Chiral two-photon Rabi model with a Stark term: lowest level of a sector

A doublet (σz = ±1, σ₊ = σ₋† = |↑⟩⟨↓|) couples to untruncated oscillators a and b. In units of a's quantum,
H = a†a + b†b + 0.5σz − 0.1σz a†a + 0.4(a²σ₊ + a†²σ₋) + 0.4(b†²σ₊ + b²σ₋).
Enclose the lowest energy E among the states that H connects to |0,0,↓⟩ (no quanta in a, none in b).

Bounds are rounded outwards (lower ones down, upper ones up). Gaps, misses and percentage errors come from the printed numbers.

a²σ₊ annihilates |0,0,↓⟩, and b†²σ₊ and a†²σ₋ alternately generate |0,0,↓⟩, |0,2,↑⟩, |2,2,↓⟩, |2,4,↑⟩, |4,4,↓⟩, …. In this chain d(n) = ⟨n|H|n⟩ and β(n) = ⟨n−1|H|n⟩², counting sites from 0.
|2j,2j,↓⟩: d(2j) = 2j + 2j − 0.5 + 0.1(2j) = 4.2j − 0.5, β(2j) = 0.16(2j)(2j−1).
|2j,2j+2,↑⟩: d(2j+1) = 2j + (2j+2) + 0.5 − 0.1(2j) = 3.8j + 2.5, β(2j+1) = 0.16(2j+2)(2j+1).
Thus d = −0.5, 2.5, 3.7, 6.3, 7.9, 10.1, 12.1, 13.9, … and β = 0, 0.32, 0.32, 1.92, 1.92, 4.8, 4.8, 8.96, ….

For any weight q > 0, a link can lower the energy by at most qψ(n)² + (β/q)ψ(n−1)², by a completed square. So H ≥ diag R, with R(n) = d(n) − q(n) − β(n+1)/q(n+1) and q(0) = 0. The weights q(2j) = 1.25(2j) and q(2j+1) = 1.25(2j+2) give
R(2j) = 4.2j − 0.5 − 1.25(2j) − 0.128(2j+1) = 1.444j − 0.628,
R(2j+1) = 3.8j + 2.5 − 1.25(2j+2) − 0.128(2j+1) = 1.044j − 0.128.
So R = −0.628, −0.128, 0.816, 0.916, 2.26, … and E ≥ R(0) = −0.628.

Now keep sites 0 to 3 exact. For the tail, q(2j) = 1.6(2j) and q(2j+1) = 1.6(2j+2) give
R(2j) = 4.2j − 0.5 − 1.6(2j) − 0.1(2j+1) = 0.8j − 0.6,
R(2j+1) = 3.8j + 2.5 − 1.6(2j+2) − 0.1(2j+1) = 0.4j − 0.8.
Beyond site 3, R(n) ≥ R(5) = 0 ≥ x = −0.6059, so there the pivots of H − x, eliminated inwards by p(n) = d(n) − x − β(n+1)/p(n+1), are at least q(n). From q(4) = 6.4, rounding down:
p(3): 6.9059 − 1.92/6.4 → 6.6059
p(2): 4.3059 − 1.92/6.6059 → 4.0152
p(1): 3.1059 − 0.32/4.0152 → 3.0262
p(0): 0.1059 − 0.32/3.0262 → 0.0001
All are positive, so E ≥ −0.6059. The state ψ = (200, −37, 5, −1) has Σψ² = 41395 and Σdψ² = −20000 + 3422.5 + 92.5 + 6.3 = −16478.7, and the links subtract 2(7400√0.32 + 185√0.32 + 5√1.92) ≥ 8595.3, so ⟨H⟩ ≤ (−16478.7 − 8595.3)/41395 ≤ −0.6057.

The coupling lowers the level by S = d(0) − E ≈ 0.106. Each row is a separate certificate, whose pivots keep more digits than the worked ones.
last site kept | lower (pivots) | upper (chain cut there) | gap/S | time
1 | −0.6065 | −0.6031 | 0.032 | 4 ms
2 | −0.60576 | −0.60556 | 0.0019 | 3 ms
3 | −0.6057485 | −0.6057400 | 8.0e-5 | 3 ms
4 | −0.60574670 | −0.60574628 | 4.0e-6 | 4 ms
5 | −0.605746666 | −0.605746646 | 1.9e-7 | 3 ms

The bound −0.628 misses by 21% of S, of which 80% is ⟨R⟩ − R(0) and 20% the dropped squares. Uncertified, ⟨a†a⟩ ≈ 0.00140, ⟨b†b⟩ ≈ 0.0689 and ⟨σz⟩ ≈ −0.932.

Second-order perturbation theory about site 0 gives −0.5 − 0.32/3 ≈ −0.60667, which is too low by 0.87% of S. Fourth order adds (0.32/3²)(0.32/3 − 0.32/4.2) ≈ 0.00108, and the sum, −0.60559, is too high by 0.15% of S.

With the couplings scaled by λ, new round weights, and the miss and S taken from each row's upper bound:
λ | bound from the least R | E | its miss/S
0.25 | −0.50800 | [−0.50667, −0.50666] | 20%
0.5 | −0.53200 | [−0.52661, −0.52660] | 20%
1.5 | −0.74000 | [−0.73643, −0.73642] | 1.5%
2 | −1.0120 | [−0.9211, −0.9210] | 22%